Handy–Bessis bounds for a symmetric top in the potential 3 cos θ − 8 cos²θ, with M = 1 and K = −2

A symmetric top, whose axis is at an angle θ to a field, has H = J² + V with V = 3 cos θ − 8 cos²θ. Energies are in units of the rotational constant B, and leave out the constant (A − B)K². The angular momentum is M = 1 about the field and K = −2 about the axis, and J is not truncated. Bound the lowest level of this sector, E₀.

Bounds, including derived ones, are rounded outwards (lower ones down, upper ones up). Widths come from the printed numbers.

Let z = cos θ, with a prime for d/dz. The lowest state has no node, so μₜ = ∫zᵗ Gψ dz, with G = (1 − z)^(3/2) (1 + z)^(1/2), are the moments of a positive measure. For a test function Gh, (H − E)Gh = GR with
  R = (z² − 1)h″ + (6z + 2)h′ + (−8z² + 3z + 6 − E)h.
At E = E₀, ∫GRψ dz = 0. Taking h = zᵗ gives
  −8μₜ₊₂ + 3μₜ₊₁ + [(t + 2)(t + 3) − E]μₜ + 2tμₜ₋₁ − t(t − 1)μₜ₋₂ = 0
With μ₀ = 1, in terms of E and μ₁,
  μ₂ = 0.75 − 0.125E + 0.375μ₁
  μ₃ = (34 − 3E + 105μ₁ − 8Eμ₁)/64
  μ₄ = (934 − 217E + 8E² + 1051μ₁ − 48Eμ₁)/512
  μ₅ = (13266 − 2027E + 48E² + 26433μ₁ − 2904Eμ₁ + 64E²μ₁)/4096
  μ₆ = (334166 − 81857E + 4568E² − 64E³ + 467763μ₁ − 37344Eμ₁ + 576E²μ₁)/32768

Their Hankel matrix must be positive, also when weighted by 1 − z². For instance,
  μ₂ − μ₁² = 0.75 − 0.125E + 0.375μ₁ − μ₁² ≥ 0
  μ₂μ₄ − μ₃² = (556 − 254E + 32E² − E³ + 246μ₁ − 102Eμ₁ + 3E²μ₁ − 984μ₁² + 192Eμ₁² − 8E²μ₁²)/512 ≥ 0
Where that fails, some h has R > 0, which the integral above forbids at E₀. At E = 0,
  h = z² + 0.5
  h′ = 2z
  h″ = 2
  R = −8z⁴ + 3z³ + 16z² + 5.5z + 1
R is positive for −1 < z < 1. As h > 0 too, the local energy E + R/h exceeds E, and E₀ > 0 (Barta).
At E = 1.77,
  h = z⁴ + 1.5z² − z + 1.2
  h′ = 4z³ + 3z − 1
  h″ = 12z² + 3
  R = −8z⁶ + 3z⁵ + 28.23z⁴ + 20.5z³ + 2.745z² − 0.63z + 0.076
R is positive for −1 < z < 1, with minimum 0.053 at z ≈ 0.0638. Also h > 0, so E₀ > 1.77.
At E = 4,
  h = −z² + 10z − 4
  h′ = −2z + 10
  h″ = −2
  R = 8z⁴ − 83z³ + 46z² + 64z + 14
R is positive for −1 < z < 1, with minimum 0.91 at z ≈ −0.350. Here h changes sign at z ≈ 0.417. Kept only where h < 0, so that hR < 0, the test function is a trial state of energy below E, so E₀ < 4.
At E = 2,
  h = −z⁴ + 2z³ − 2z² + 3z − 2.43
  h′ = −4z³ + 6z² − 4z + 3
  h″ = −12z² + 12z − 4
  R = 8z⁶ − 19z⁵ − 18z⁴ + 18z³ + 16.44z² + 2.71z + 0.28
R is positive for −1 < z < 1, with minimum 0.077 at z ≈ −0.699. Here h < 0, so the local energy E + R/h is below E, and E₀ < 2.
The table has the best bounds found as more moments are used, each with an exactly checked h. Diagonalization guides the search for E. The interval's width is relative to the first excitation energy in this sector, E₁ − E₀ ≈ 7.35.

moments up to | matrix size | E₀ | width | seconds
z² | 2 | [−5.1, 6.4] | 1.6 | 0.03
z⁴ | 3 | [0.6, 3.3] | 0.37 | 0.03
z⁶ | 4 | [1.80, 1.97] | 0.023 | 0.04
z⁸ | 5 | [1.8801, 1.8857] | 7.6×10⁻⁴ | 0.04
z¹⁰ | 6 | [1.88266, 1.88279] | 1.8×10⁻⁵ | 0.05
z¹² | 7 | [1.8827215, 1.8827233] | 2.4×10⁻⁷ | 0.06

With moments up to z⁶: without the matrix weighted by 1 − z², only E₀ ≤ 2.19 is found.

Perturbation theory about the free top multiplies its lowest state by 1 + h₁ + h₂ + …, with
  h₁ = (−37z + 24z²)/42
  h₂ = (−8027z + 13101z² − 15092z³ + 4704z⁴)/37044
Its partial sums, of the terms as rounded, compare with the best bounds on E₀ as follows.

order | energy term | sum | (sum − nearer bound)/(E₁ − E₀)
0 and 1 | 65/21 ≈ 3.0952 | 3.0952 | 0.16
2 | −10564/9261 ≈ −1.1407 | 1.9545 | 0.0098
3 | ≈ −0.2044 | 1.7501 | −0.018
4 | ≈ 0.0995 | 1.8496 | −0.0045
5 | ≈ 0.0632 | 1.9128 | 0.0041
6 | ≈ −0.0138 | 1.8990 | 0.0022

Let E* be the lowest level for M = 2. With test functions (1 − z)² h,
  R = (z² − 1)h″ + (6z + 4)h′ + (−8z² + 3z + 6 − E)h
  −8μₜ₊₂ + 3μₜ₊₁ + [(t + 2)(t + 3) − E]μₜ + 4tμₜ₋₁ − t(t − 1)μₜ₋₂ = 0
  μ₂ = 0.75 − 0.125E + 0.375μ₁
  μ₃ = (50 − 3E + 105μ₁ − 8Eμ₁)/64
  μ₄ = (982 − 217E + 8E² + 1307μ₁ − 48Eμ₁)/512
At E = −1.41,
  h = z⁴ + 0.5z³ + 1.5z² − 0.6z + 0.79
  h′ = 4z³ + 1.5z² + 3z − 0.6
  h″ = 12z² + 3z + 3
  R = −8z⁶ − z⁵ + 32.91z⁴ + 41.005z³ + 17.995z² + 3.324z + 0.4539
R is positive for −1 < z < 1, with minimum 0.0074 at z ≈ −0.719. Also h > 0, so E* > −1.41.
At E = −1.31,
  h = −z⁴ + 2z³ + 3z − 1.18
  h′ = −4z³ + 6z² + 3
  h″ = −12z² + 12z
  R = 8z⁶ − 19z⁵ − 37.31z⁴ + 22.62z³ + 54.44z² + 24.39z + 3.3742
R is positive for −1 < z < 1, with minimum 0.019 at z ≈ −0.891. Here h changes sign at z ≈ 0.367, so E* < −1.31.
Moments up to z¹² put E* in [−1.37301819, −1.37301775], and E* − E₀ in [−3.25574149, −3.25573925].